Bounds on the lowest ²B₂ and ⁴B₂ levels of CH₂⁵⁺ (isosceles triangle with apex angle 150°, R = 1 bohr)

Three electrons move in the continuum around fixed nuclei: H(1) and H(2) are each a distance R from C, at an angle of 150°, where R = 1. In atomic units Ĥ = h₁ + h₂ + h₃ + 1/r₁₂ + 1/r₁₃ + 1/r₂₃, with h = −∇²/2 − 1/r_H(1) − 6/r_C − 1/r_H(2). Energies omit the nuclear repulsion, 2·6/1 + 1/1.932 ≈ 12.518. The point group is C2v, with H(1) at (0, 0.97, −0.19), C at (0, 0, 0.06) and H(2) at (0, −0.97, −0.19). In each of the sectors ²B₂ (transforming like y) and ⁴B₂, the levels are E₀ ≤ E₁ ≤ …, with each multiplet counted once. Enclose E₀.

Bounds are rounded outwards (lower ones and ρ down, upper ones up). Percentage gaps come from the printed numbers.

The simplest bound unites the centres. With the hydrogen-like g_A = −∇²/2 − 8/r_A, h = (1/8)g_H(1) + (3/4)g_C + (1/8)g_H(2), so dropping the repulsion and filling each g's shells gives at least −72 for doublets (1s² 2s) and −48 for quartets (1s 2s 2p). The states of h below −1.62 are counted by the eigenvalues above 1 of its Birman–Schwinger kernel. Expanding that in 1950 Sturmians, with a bound on the rest, shows that eigenvalue number 31 is at most 0.917, so there are only 30: 13×a₁ + 7×b₂ + 7×b₁ + 3×a₂. Gaussian orbitals |i⟩ approximate those, and 4×b₂ + 7×a₁ + 3×b₁ + a₂ more allow for correlation. Bounds on their residuals prove h ≥ Σ eᵢ|i⟩⟨i| − 1.62(1 − P), where P projects on all 45. These are the main ones used below, with their radius about the centre of charge, their mean inverse distance from each kind of centre (which shows where they sit) and their e:

orbital | √⟨r²⟩ | ⟨1/r_H(1)⟩ | ⟨1/r_C⟩ | e
1a₁ | 0.295 | 1.00 | 6.00 | −20.005
1b₂ | 0.874 | 1.24 | 1.51 | −6.848
2a₁ | 0.944 | 1.10 | 1.57 | −6.567
1b₁ | 0.857 | 0.87 | 1.57 | −6.216
3a₁ | 0.94 | 0.83 | 1.58 | −6.120
4a₁ | 1.4 | 1.01 | 0.90 | −3.785
2b₂ | 1.5 | 0.86 | 0.88 | −3.539
1a₂ | 1.5 | 0.76 | 0.81 | −3.408
3b₂ | 1.8 | 0.70 | 0.81 | −3.266
4b₂ | 2.3 | 0.63 | 0.55 | −2.148

Without repulsion a configuration has its bare energy, the sum of its e. Bazley's projection restores part of the repulsion: by Cauchy–Schwarz, 1/r₁₂ is at least the operator that is (Q r₁₂ Q)⁻¹ on a set Q of orbital pairs and 0 elsewhere. One use of it is to split Ĥ into pairs, as half the sum of hᵢ + hⱼ + 2/rᵢⱼ. Each term is then above −24.362 (³B₂) as a triplet and −33.501 (¹A₁) as a singlet. That gives (3/4)(−24.362 − 33.501) ≥ −43.398 for doublets, which have on average 3/2 pairs of each kind, and (3/2)(−24.362) ≥ −36.543 for quartets, whose three pairs are all triplets. With the three projected repulsions kept together, a state with an electron outside P is only known to lie above the other two electrons' bound plus that electron's −1.62. That is a ceiling on the bounds, at −36.656 − 1.62 = −38.276 for doublets and −25.554 − 1.62 = −27.174 for quartets. With all pairs in Q, the sectors with the lowest bounds are:

sector | lowest configuration | bare | configurations | E₀ ≥
²B₂ | (1a₁)² 1b₂ | −20.005 − 20.005 − 6.848 = −46.858 | 7716 | −40.976
²A₁ | (1a₁)² 2a₁ | −20.005 − 20.005 − 6.567 = −46.577 | 8280 | −40.901
²B₁ | (1a₁)² 1b₁ | −20.005 − 20.005 − 6.216 = −46.226 | 7460 | −40.292
²A₂ | (1a₁)² 1a₂ | −20.005 − 20.005 − 3.408 = −43.418 | 6904 | −38.641
⁴B₂ | 1a₁ 1b₂ 2a₁ | −20.005 − 6.848 − 6.567 = −33.420 | 3616 | −30.221
⁴A₂ | 1a₁ 1b₂ 1b₁ | −20.005 − 6.848 − 6.216 = −33.069 | 3364 | −29.555
⁴B₁ | 1a₁ 2a₁ 1b₁ | −20.005 − 6.567 − 6.216 = −32.788 | 3510 | −29.507
⁴A₁ | 1a₁ 2a₁ 3a₁ | −20.005 − 6.567 − 6.120 = −32.692 | 3700 | −29.483

The next bare energies in ²B₂ are (1a₁)² 2b₂ at −43.549, (1a₁)² 3b₂ at −43.276 and (1a₁)² 4b₂ at −42.158. The next bare energies in ⁴B₂ are 1a₁ 1b₂ 3a₁ at −32.973, 1a₁ 1b₂ 4a₁ at −30.638 and 1a₁ 2a₁ 2b₂ at −30.111. With Q limited to pairs of the lowest orbitals (39 s in all), the ceiling and the first two levels' bounds are:

orbitals | ²B₂ ceiling | E₀ ≥ | E₁ ≥ | ⁴B₂ ceiling | E₀ ≥ | E₁ ≥
2 | −38.884 | −41.794 | −40.804 | −28.193 | −32.278 | −31.831
3 | −38.821 | −41.723 | −40.741 | −27.842 | −31.824 | −30.481
4 | −38.818 | −41.720 | −40.738 | −27.746 | −31.824 | −30.481
6 | −38.788 | −41.686 | −40.708 | −27.320 | −30.500 | −29.839
9 | −38.786 | −41.616 | −39.315 | −27.270 | −30.443 | −29.780
13 | −38.770 | −41.599 | −39.299 | −27.269 | −30.412 | −29.765
30 | −38.745 | −41.555 | −39.199 | −27.255 | −30.380 | −29.705
37 | −38.651 | −41.407 | −39.087 | −27.214 | −30.298 | −29.624
45 | −38.276 | −40.976 | −38.686 | −27.174 | −30.221 | −29.532

For a normalized ψ of K symmetrized correlated Gaussians, λ = ⟨Ĥ⟩ is an upper bound and r = (Ĥ − λ)ψ is the residual. If λ < ρ ≤ E₁, then (Ĥ − E₀)(Ĥ − ρ) ≥ 0, which gives Temple's E₀ ≥ λ − ‖r‖²/(ρ − λ). Even with half its kinetic energy, h is certified to stay above −40. So with T the electrons' kinetic energy and any s > 0, Ĥ + c ≥ (T + s)/2 for c = 120 + s/2. Dividing the product by Ĥ + c discounts the residual's short wavelengths, and gives the weighted bound E₀ ≥ λ − μ(ρ + c)/(ρ − λ) for a certified μ ≥ 2⟨r|(T + s)⁻¹|r⟩. Both norms are rounded up far enough to cover the rounding of λ.

²B₂ has ρ = −38.69, s = 50 and c = 145:

K | λ | ‖r‖² | μ | Temple's bound | weighted bound | seconds
2 | −39.756 | 631 | 1.50 | −631.7 | −189.348 | 0.1
4 | −40.328 | 434 | 0.461 | −305.3 | −70.248 | 0.2
8 | −40.596 | 221 | 0.164 | −156.6 | −49.744 | 0.5
16 | −40.677 | 144 | 0.0507 | −113.2 | −43.390 | 1.9
32 | −40.698 | 76.5 | 0.0125 | −78.8 | −41.360 | 6.1
64 | −40.704 | 42.6 | 0.00260 | −61.9 | −40.842 | 22
128 | −40.7053 | 24.3 | 0.000468 | −52.8 | −40.7300 | 74

In the last row ρ − λ = 2.0153, so the weighted bound subtracts 0.000468·106.31/2.0153 ≤ 0.0247.

⁴B₂ has ρ = −29.532, s = 50 and c = 145:

K | λ | ‖r‖² | μ | Temple's bound | weighted bound | seconds
4 | −29.908 | 288 | 0.339 | −795.9 | −134.014 | 0.2
8 | −30.091 | 188 | 0.115 | −366.5 | −53.846 | 0.7
16 | −30.160 | 110 | 0.0418 | −205.4 | −37.846 | 2.1
32 | −30.185 | 59.3 | 0.0134 | −121.0 | −32.555 | 5.3
64 | −30.192 | 30.4 | 0.00331 | −76.3 | −30.772 | 20
128 | −30.194 | 24.9 | 0.000941 | −67.9 | −30.359 | 62
256 | −30.1946 | 10.8 | 0.000204 | −46.5 | −30.2302 | 260

In the last row ρ − λ = 0.6626, so the weighted bound subtracts 0.000204·115.468/0.6626 ≤ 0.0356.

Here are the lower bounds together. In brackets is each one's gap to the best upper bound, relative to the ionization energy (the ion's ground energy, from a separate trial function, less this level's upper bound: −36.409 + 40.705 = 4.296 for ²B₂) and the mean electron repulsion (2.996 for ⁴B₂).

method | ²B₂ | ⁴B₂
united centres | −72 (728%) | −48 (594%)
bare | −46.858 (143%) | −33.420 (108%)
pairs | −43.398 (63%) | −36.543 (212%)
Bazley, 45 orbitals | −40.976 (6.3%) | −30.221 (0.88%)
Temple | −52.8 (282%) | −46.5 (544%)
weighted | −40.7300 (0.57%) | −30.2302 (1.2%)
E₀ ∈ | [−40.7300, −40.7053] | [−30.221, −30.1946]

⁴B₂ − ²B₂ is in [10.4843, 10.5354], and the first row whose bound on ⁴B₂ proves that order is "bare". Adding at least 12.517 for the centres puts ²B₂ above −28.213, at least 4.634 above separated ground-state C⁴⁺ + H + H⁺ (at most −(6 − 5/16)² − 1/2 ≤ −32.847, by a screened 1s² trial function). Adding at least 12.517 for the centres puts ⁴B₂ above −17.704, at least 1.296 above separated ground-state C⁵⁺ + H + H (−18 − 1/2 − 1/2 = −19). With only ²A₁ ≥ −40.901 from Bazley's projection, this does not prove ²B₂ to be the lowest doublet. The lowest quartet is ⁴B₂, as the same methods give ⁴A₂ ≥ −29.555, ⁴B₁ ≥ −29.507 and ⁴A₁ ≥ −29.483. The last trial functions have these means, which are not bounds (Σ runs over the electrons or their pairs, and equivalent centres are averaged):

state | kinetic energy | r₁₂ | Σ1/rᵢⱼ | Σ1/r_H(1) | Σ1/r_C
²B₂ | 35.252 | 0.833 | 5.717 | 3.224 | 12.538
⁴B₂ | 25.353 | 1.24 | 2.996 | 3.323 | 8.650